Quantum bond vibrations in an acyclic C₁₃H₁₅ skeleton

In a Su–Schrieffer–Heeger model without Coulomb terms, 13 π electrons in all, each of spin ½, move on 13 carbon atoms, bonded along 1–2–3–4–5–6–7–8–9–10–11, 4–13, 5–12. The one-electron matrix h has −t on each of the 12 bonds, and each t is the coordinate of its own untruncated oscillator, with the potential (t − 1)²/κ and the quantum ω. In units of an unstrained bond's hopping, κ = 1 and ω = 0.1. Enclose the ground energy E, counted from the free oscillators' zero-point energy.

Bounds are rounded outwards (lower ones down, upper ones up), and both terms of a bond's energy are rounded so as to lower it. The tables' gaps come from the printed numbers.

At t = 1, det(x + h) = x(x¹² − 12x¹⁰ + 53x⁸ − 107x⁶ + 99x⁴ − 36x² + 3). The occupied Hückel levels are −2.137, −1.789, −1.477, −1.148, −0.785, −0.340, 0, the last singly, which before rounding give −15.353. A Lewis structure that doubles 2–3, 4–13, 5–12, 6–7, 8–9, 10–11, at t = 2, gives E ≤ −6·3 = −18.

At any geometry the electrons' energy is at least −tr|X|, with X = h − μ, and tr|X| ≤ tr(A + XA⁻¹X)/2 for every matrix A > 0. That is quadratic in the t's, so H lies above a set of softened harmonic oscillators. For μ = 0 and a diagonal A, each atom adds −A/2. A bond gains −ct², with c the mean of 1/A on its two atoms, and its ground energy is −c/(1 − κc) + (ω/2)(√(1 − κc) − 1).
A = 2.4, as in McClelland's bound, gives E ≥ −13·1.2 − 12(0.7143 + 0.0119) = −24.3144. Better, take A = 1.9 on the four atoms with one bond, 2.4 on the seven atoms with two bonds and 2.9 on the two atoms with three bonds:
two bonds of type 1–2: c = 215/456, 1 − κc = 241/456, energy −0.8922 − 0.0137
two bonds of type 1–3: c = 240/551, 1 − κc = 311/551, energy −0.7718 − 0.0125
five bonds of type 2–2: c = 5/12, 1 − κc = 7/12, energy −0.7143 − 0.0119
two bonds of type 2–3: c = 265/696, 1 − κc = 431/696, energy −0.6149 − 0.0107
one bond of type 3–3: c = 10/29, 1 − κc = 19/29, energy −0.5264 − 0.0096
So E ≥ −(4·1.9 + 7·2.4 + 2·2.9)/2 − 2·0.9059 − 2·0.7843 − 5·0.7262 − 2·0.6256 − 1·0.536 = −23.8986.

From above, relaxing the bonds to t = 1 + κp, with p the bond order, moves the levels to −3.31, −2.92, −2.48, −2.00, −1.50, −0.90, 0, at an elastic cost of 5.513. From the unrounded levels, that determinant gives E ≤ −20.720, and mixing in states with one phonon and one electron–hole pair gives E ≤ −20.765 (20 ms). The tables give upper minus lower bound relative to the upper bound's gain over Hückel, here 5.412. The choice A = |X|, with μ at the Fermi level, makes the inequality exact at one geometry, but here μ lies on the half-filled level, so |X| is singular. The first two rows are worked above, and the last bound is a separate certificate with a full matrix A.
A | E ≥ | gap
a number | −24.3144 | 66%
by number of bonds | −23.8986 | 58%
optimized (40 ms) | −21.232 | 8.6%

The optimized A leaves frequencies of 0.09, 0.23, 0.49, 0.53, 0.57, 0.64, 0.69, 0.73, 0.75, 0.77, 0.78, 0.80 times ω. Against the determinant it loses 0.512, 52% of that in the potential's minimum and 48% in zero-point energy, while the phonon admixture gains 0.045. Uncertified:
bonds | relaxed t | mean t in the lower bound
1–2 | 1.82 | 1.81
2–3 | 1.55 | 1.54
3–4 | 1.52 | 1.50
4–5 | 1.28 | 1.28
4–13 | 1.79 | 1.78
5–6 | 1.34 | 1.35
5–12 | 1.89 | 1.88
6–7, 8–9 | 1.87 | 1.85
7–8 | 1.38 | 1.40
9–10 | 1.36 | 1.37
10–11 | 1.93 | 1.92

one change | range of relaxed t | E ≥, optimized A | E ≤ | gap
ω = 0.03 | as above | −21.058 | −20.734 | 6.0%
ω = 0.3 | as above | −21.704 | −20.845 | 16%
ω = 0.5 | as above | −22.142 | −20.913 | 22%
ω = 1 | as above | −23.142 | −21.052 | 37%
κ = 0.1 | 1.03 to 1.09 | −15.968 | −15.883 | 16%
κ = 0.2 | 1.07 to 1.18 | −16.551 | −16.415 | 13%
κ = 0.3 | 1.10 to 1.27 | −17.131 | −16.950 | 11%
κ = 1.2 | 1.32 to 2.13 | −22.427 | −21.877 | 8.4%
κ = 1.5 | 1.38 to 2.43 | −24.237 | −23.560 | 8.2%